Casimir bounds for Mn₅ as an edge-capped square

All 5 sites are Mn²⁺ (s = 5/2). H = Σ J Sᵢ·Sⱼ over 6 bonds (model values, cm⁻¹):
J = 3 on 1–2, 1–4, 2–3
J = 2 on 3–4
J = 1 on 1–5, 2–5
Bound E₀, the lowest of its 7776 energies, by splitting H into solvable pieces.

Bounds are rounded outwards (lower ones down, upper ones up). Gaps, the slack and its shares come from the printed numbers.

If H is a sum of pieces, E₀ is at least the sum of their lowest eigenvalues. S(A) sums the spins on the sites A, so S(A)² = Σ s(s+1) + 2Σ Sᵢ·Sⱼ. Two such spins of sizes a and b, coupled to c (written a ⊗ b → c), have S(A)·S(B) = [c(c+1) − a(a+1) − b(b+1)]/2. Images are under (1 2)(3 4).

Minimizing each bond, E₀ ≥ −3×3×(5/2)×(5/2 + 1) − 2×(5/2)×(5/2 + 1) − 2×(5/2)×(5/2 + 1) = −113.75. That would need S₁·S(2,4,5) = −3×8.75 = −26.25, below its minimum −21.25.

A star is a site with some of its neighbours. A linear program shares the couplings among stars:
  S₁·S(2,4,5) ≥ −(5/2)×(15/2 + 1) = −21.25; likewise S₂·S(1,3,5)
  0.5 S₁·S(2,4) ≥ −0.5×(5/2)×(5 + 1) = −7.5; likewise S₂·S(1,3)
  S₃·S(2,4) ≥ −(5/2)×(5 + 1) = −15; likewise S₄·S(1,3)
  0.5 S₁·S₄ ≥ −0.5×(5/2)×(5/2 + 1) = −4.375; likewise S₂·S₃
Pairs in several pieces get their full J: 2×1 + 2×0.5 = 3 on 1–2, 1–4; 2×1 = 2 on 3–4 (and pairs equivalent by symmetry). So E₀ ≥ −2×21.25 − 2×7.5 − 2×15 − 2×4.375 = −96.25. No weights do better: ⟨Sᵢ·Sⱼ⟩ = −6.25 on 1–2, 1–5, 2–5, 3–4; −8.75 on 1–4, 2–3 obeys all such inequalities at this energy. But it makes S(1,2,5)² = 26.25 + 2×(−3×6.25) = −11.25, below its minimum 0.75.

Adding triangles:
  S₁·S(2,4) ≥ −(5/2)×(5 + 1) = −15; likewise S₂·S(1,3)
  0.5 S(1,2,5)² ≥ 0.5×(1/2)×(3/2) = 0.375
  S₃·S(2,4) ≥ −(5/2)×(5 + 1) = −15; likewise S₄·S(1,3)
  S₁·S₄ ≥ −(5/2)×(5/2 + 1) = −8.75; likewise S₂·S₃
Pairs in several pieces get their full J: 3×1 = 3 on 1–2, 1–4; 2×1 = 2 on 3–4 (and pairs equivalent by symmetry). Subtract the squares' s(s+1) terms, 1.5×8.75 = 13.125. So E₀ ≥ −2×15 + 0.375 − 2×15 − 2×8.75 − 13.125 = −90.25. Bicliques such as S(1,3)·S(2,4) gain nothing.

S(A)², S(B)² and S(A)·S(B) commute, so mixed pieces are solvable too, bonded or not:
  0.61 S₁·S(2,4,5) + 0.12 S(2,4,5)² is least at 5/2 ⊗ 11/2 → 3: 0.61×(−16.25) + 0.12×35.75 = −5.6225 [2 images]
  0.89 S₁·S(2,4) ≥ −0.89×(5/2)×(5 + 1) = −13.35; likewise S₂·S(1,3)
  −0.24 S₃·S(1,5) + 0.075 S(1,5)² is least at 5/2 ⊗ 4 → 13/2: −0.24×10 + 0.075×20 = −0.9 [2 images]
  S₃·S(2,4) ≥ −(5/2)×(5 + 1) = −15; likewise S₄·S(1,3)
  0.5 S₁·S₄ ≥ −0.5×(5/2)×(5/2 + 1) = −4.375; likewise S₂·S₃
Pairs in several pieces get their full J: 2×0.89 + 2×0.61 = 3 on 1–2; 0.24 − 0.24 = 0 on 1–3, 3–5; 1 + 0.89 + 0.61 + 0.5 = 3 on 1–4; 0.61 + 0.24 + 0.15 = 1 on 1–5; 2×1 = 2 on 3–4 (and pairs equivalent by symmetry). Subtract the squares' s(s+1) terms, 1.02×8.75 = 8.925. So E₀ ≥ −2×5.6225 − 2×13.35 − 2×0.9 − 2×15 − 2×4.375 − 8.925 = −87.42.

Any state's mean energy bounds E₀ from above. A collinear state with 2, 4 down frustrates 1–5 and gives −3×18.75 − 12.5 − 6.25 + 6.25 = −68.75. In a coupled state Sᵢ acts as gᵢS(A) (projection theorem), with g = 1 at first. Joining A to B adds the energy K times the product S(A)·S(B), where K = Σ J gᵢgⱼ over the bonds between them:
  Align S(1,3) to 5: g = 1/2.
  Align S(2,4) to 5: g = 1/2.
  S(1,3) with S(2,4), 5 ⊗ 5 → 0: product (0 − 30 − 30)/2 = −30, K = 3×3×(1/2)×(1/2) + 2×(1/2)×(1/2) = 2.75, energy −82.5.
So E₀ ≤ −82.5, with S = 5/2 carried by S₅.

method | certified E₀ | relative gap to −83.096
6 bonds | ≥ −113.750 | 37%
+ 11 stars | ≥ −96.250 | 16%
+ 1 triangle | ≥ −90.250 | 8.6%
+ 1 biclique | ≥ −90.250 | 8.6%
10 pieces as above | ≥ −87.420 | 5.2%
best mixed pieces found (<0.1 s) | ≥ −87.404 | 5.2%
SDP, ⟨O†O⟩ ≥ 0 for O linear in the spins (6 moments, <0.1 s) | ≥ −97.384 | 17%
SDP, O quadratic (37 moments, <0.1 s) | ≥ −83.420 | 0.39%
collinear | ≤ −68.750 | 17%
coupled | ≤ −82.500 | 0.72%
diagonalization (blocks ≤ 120, <0.1 s) | −83.097 to −83.096 | 0

Uncertified ⟨Sᵢ·Sⱼ⟩, averaged over images, in the ground state (coupled state in brackets): −7.23 (−7.50) on 1–2, −7.64 (−7.50) on 1–4, −0.55 (0.00) on 1–5, −7.23 (−7.50) on 3–4. The last split's slack, −83.096 + 87.42 = 4.324, divides among its pieces by how far their means in that state (from unrounded correlations) exceed their minima:
piece | mean | minimum | share with images
0.61 S₁·S(2,4,5) + 0.12 S(2,4,5)² | −4.79 | −5.6225 | 39%
0.5 S₁·S₄ | −3.82 | −4.375 | 26%
−0.24 S₃·S(1,5) + 0.075 S(1,5)² | −0.37 | −0.9 | 25%
S₃·S(2,4) | −14.87 | −15 | 6%
0.89 S₁·S(2,4) | −13.235 | −13.35 | 5%
Rounding makes the shares total 101%.

Diagonalization finds S = 5/2 for the ground state. It puts other total spins, led by 3/2, above −82.040, so at least 1.056 cm⁻¹ higher.